A quadrilateral in the magnetic field B = 12

The vertices are (0, 0), (4, 0), (2, 1) and (1, 1). Bound the lowest eigenvalue λ₁ of the continuum (−i∇ − A)², with curl A = B and hard walls.

Bounds, including that on |A|, are rounded outwards (lower ones down, upper ones up). Percentages come from the printed bounds.

The flux is 12×2.5/2π = 4.77 quanta. Take A = B(−0.9y + 0.4, 0.1x − 0.2).

corner | A/B | squared
(0, 0) | (0.4, −0.2) | 0.2
(4, 0) | (0.4, 0.2) | 0.2
(2, 1) | (−0.5, 0) | 0.25
(1, 1) | (−0.5, −0.1) | 0.26

So |A| ≤ 0.51B, and by the triangle inequality no √λₙ moves faster than 0.51 per unit of B. If the bound so carried for level n exceeds Ritz value n − 1, Lehmann–Goerisch restores tight lower bounds below n. Each step thus spends at least one level. At B = 0, where Lehmann–Goerisch starts the chain from Liu's bound on a higher level, 12.608 ≤ λ₁ ≤ 12.609. Each row carries one bound to the next field, checks it against the Ritz value below it, and encloses λ₁ there.

at the old B | new B | carried bound | Ritz | λ₁
λ₃₀ ≥ 193.9 | 0.1 | (√193.9 − 0.051)² ≥ 192.4 | λ₂₉ ≤ 183.4 | 12.60 to 12.61
λ₂₆ ≥ 172.3 | 0.2 | (√172.3 − 0.051)² ≥ 170.9 | λ₂₅ ≤ 163.9 | 12.60 to 12.61
λ₂₂ ≥ 152.8 | 0.8 | (√152.8 − 0.306)² ≥ 145.3 | λ₂₁ ≤ 139.7 | 12.62 to 12.63
λ₂₀ ≥ 135.8 | 0.9 | (√135.8 − 0.051)² ≥ 134.6 | λ₁₉ ≤ 132.3 | 12.62 to 12.63
λ₁₉ ≥ 130.0 | 1.4 | (√130.0 − 0.255)² ≥ 124.2 | λ₁₈ ≤ 121.5 | 12.65 to 12.66
λ₁₈ ≥ 120.6 | 1.5 | (√120.6 − 0.051)² ≥ 119.4 | λ₁₇ ≤ 117.8 | 12.66 to 12.67
λ₁₇ ≥ 116.6 | 1.8 | (√116.6 − 0.153)² ≥ 113.3 | λ₁₆ ≤ 110.0 | 12.68 to 12.69
λ₁₆ ≥ 109.1 | 2 | (√109.1 − 0.102)² ≥ 106.9 | λ₁₅ ≤ 104.8 | 12.70 to 12.71
λ₁₅ ≥ 104.0 | 2.2 | (√104.0 − 0.102)² ≥ 101.9 | λ₁₄ ≤ 100.8 | 12.72 to 12.73
λ₁₄ ≥ 100.0 | 2.6 | (√100.0 − 0.204)² ≥ 95.96 | λ₁₃ ≤ 94.14 | 12.77 to 12.78
λ₁₃ ≥ 93.24 | 2.9 | (√93.24 − 0.153)² ≥ 90.30 | λ₁₂ ≤ 89.06 | 12.81 to 12.82
λ₁₂ ≥ 88.67 | 3.2 | (√88.67 − 0.153)² ≥ 85.81 | λ₁₁ ≤ 84.99 | 12.86 to 12.87
λ₁₁ ≥ 84.53 | 4.3 | (√84.53 − 0.561)² ≥ 74.52 | λ₁₀ ≤ 73.90 | 13.06 to 13.07
λ₁₀ ≥ 73.63 | 4.6 | (√73.63 − 0.153)² ≥ 71.02 | λ₉ ≤ 70.62 | 13.13 to 13.14
λ₉ ≥ 70.16 | 5.9 | (√70.16 − 0.663)² ≥ 59.49 | λ₈ ≤ 59.21 | 13.47 to 13.48
λ₇ ≥ 57.26 | 7.1 | (√57.26 − 0.612)² ≥ 48.37 | λ₆ ≤ 47.61 | 13.85 to 13.86
λ₅ ≥ 46.08 | 8.5 | (√46.08 − 0.714)² ≥ 36.89 | λ₄ ≤ 36.38 | 14.38 to 14.39
λ₄ ≥ 36.32 | 9.9 | (√36.32 − 0.714)² ≥ 28.22 | λ₃ ≤ 27.72 | 14.99 to 15.00
λ₃ ≥ 27.69 | 11.2 | (√27.69 − 0.663)² ≥ 21.15 | λ₂ ≤ 20.76 | 15.63 to 15.64
λ₂ ≥ 20.72 | 12 | (√20.72 − 0.408)² ≥ 17.17 | λ₁ ≤ 16.07 | 16.0620 to 16.0668

After 20 steps with 706 quintic functions (10 s), 16.0620 ≤ λ₁ ≤ 16.0668, a width of 0.14% of the magnetic shift, which is about 16.0668 − 12.608 = 3.4588. The Landau bound λ₁ ≥ B reaches 75% of λ₁, and the diamagnetic bound, which is the field-free 12.608, reaches 78%. Uncertified, the field-free state has the position covariance C ≈ [0.137, −0.0022; −0.0022, 0.0318], so its shift B² det C/tr C ≈ 3.71 in the best linear gauge is 1.07 times the true one.